⁵¹Mn in the f7/2–p3/2 shell model with a surface delta force, spin 1/2

⁵¹Mn is modelled as five protons and six neutrons outside an inert ⁴⁰Ca core, in the finite basis of the orbits 0f7/2 and 1p3/2 at ε = 0 and 2.1 MeV. They interact only through the surface delta force −4πA δ(Ω₁₂), with all radial integrals set to 1 and A = 0.5 MeV. Bound E, the lowest of the 1,979 levels with spin I = 1/2.

Bounds are rounded outwards (lower ones down, upper ones up). Gaps come from the printed numbers, and each set of other percentages is rounded to sum to 100%, counting any unlisted rest.

Diagonal elements of the interaction V, in MeV:
f7/2–f7/2, J = 0…7: −2.00, −1.05, −0.48, −0.49, −0.23, −0.47, −0.12, −0.82
f7/2–p3/2, J = 2…5: −0.69, −0.76, −0.06, −1.33 (T = 0) and −1.03, 0, −0.32, 0 (T = 1)
p3/2–p3/2, J = 0…3: −1.00, −0.60, −0.20, −0.60
Between J = 0 pairs in f7/2, p3/2, V ≈ [−2.00, −1.41; −1.41, −1.00].

Average over all determinants of protons (f7/2)⁵, neutrons (f7/2)⁶. Pair counts times means of the unrounded V, isospin 0 then 1, are 16.875·(−0.6667) + 38.125·(−0.2857) for f7/2–f7/2. With Σε = 0, this centroid, taken without regard to spin, is −22.14.

H is the sum over 55 pairs of V + (ε₁ + ε₂)/10, whose lowest eigenvalues, with their (J, T), are at least −2.873 (0, 1), −1.646 (5, 0), −1.622 (3, 0) and −1.539 (2, 1). So E ≥ 55·(−2.873) ≥ −158.02. By Sasaki's bound one pair state holds at most (11 − 1)/2 = 5 pairs, so filling the multiplets gives E ≥ 15·(−2.873) + 40·(−1.646) ≥ −108.94.

Minimizing ⟨H⟩ over two-body density matrices that obey necessary conditions gives a lower bound. Coupled to good angular momentum, the matrix has 30 entries, with ⟨I²⟩ = 3/4 and ⟨T²⟩ ≥ 3/4. D, Q and G require ⟨O†O⟩ ≥ 0 for O = aa, a†a† and a†a, and T1 and T2 require ⟨O†O + OO†⟩ ≥ 0 for a†a†a† and a†a†a, in blocks labelled by the rank and isospin of O. Where a row's optimum clearly violates a block not yet imposed, one is named.
conditions | blocks, largest size | E ≥ | gap | violated eigenvalue | time
D | 12, 3 | −101.58 | 976% | G(1, 0): −4.3 | 20 ms
DQ | 24, 3 | −101.58 | 976% | G(1, 0): −4.3 | 30 ms
DG | 28, 4 | −39.26 | 132% | T2(5/2, 1/2): −0.30 | 40 ms
DQG | 40, 4 | −39.26 | 132% | T2(5/2, 1/2): −0.30 | 50 ms
+T1 | 58, 12 | −37.22 | 104% | T2(1/2, 1/2): −0.16 | 0.1 s
+T2 | 79, 34 | −33.76 | 57% | – | 0.3 s
From above, diagonalization (56,365 states, 20 s) gives −29.52. So −33.76 ≤ E ≤ −29.52 MeV, with the lower bound from the +T2 row, whose own certificate isn't printed. Gaps to that upper bound are shares of 7.38 MeV, the trial state's gain below the centroid.

In the trial state, the DQG certificate's squares make up its gap of 9.74 MeV (G 94%, D 6%). Of its 16 G blocks, these matter most. Listed, from unrounded values, are the lowest eigenvalue at the DQ optimum, the MeV lost if the block is dropped, its squares' value in the trial state, and the main transitions in its leading square.
block | eigenvalue | loss | value | transitions
(3, 0) | −4.26 | 2.7 | 1.45 | 46% f7/2→f7/2, 30% p3/2→f7/2, 17% p3/2→p3/2
(5, 0) | −2.47 | 2.0 | 0.82 | 53% p3/2→f7/2, 27% f7/2→p3/2, 20% f7/2→f7/2
(3, 1) | −1.11 | 1.6 | 1.75 | 30% p3/2→p3/2, 30% f7/2→f7/2, 28% p3/2→f7/2
(2, 1) | −0.51 | 1.4 | 1.19 | 48% p3/2→f7/2, 36% f7/2→f7/2, 13% p3/2→p3/2
(5, 1) | −0.51 | 1.0 | 1.85 | 53% p3/2→f7/2, 26% f7/2→f7/2, 21% f7/2→p3/2
(1, 1) | −1.80 | 0.94 | 0.89 | 77% f7/2→f7/2, 23% p3/2→p3/2
(1, 0) | −4.26 | 0.28 | 0.18 | 95% f7/2→f7/2, 5% p3/2→p3/2
(2, 0) | −2.47 | 0.16 | 0.36 | 68% p3/2→f7/2, 29% f7/2→p3/2

The orbits' occupations (uncertified), and the number of pairs in the fullest J = 0 isotriplet:
optimum | f7/2 | p3/2 | pairs
DQ | 7.21 | 3.79 | 33.43
DQG | 8.33 | 2.67 | 4.11
+T1 | 8.72 | 2.28 | 4.08
+T2 | 9.37 | 1.63 | 2.65
diagonalization | 8.63 | 2.37 | 1.69

With ⟨H⟩ ≤ −29.52 added, the last rung proves that the lowest state has, on average, 6.65 to 10.91 nucleons in f7/2 and 0.09 to 4.35 in p3/2. So f7/2 holds at least 0.09 fewer than the 11 of simple filling.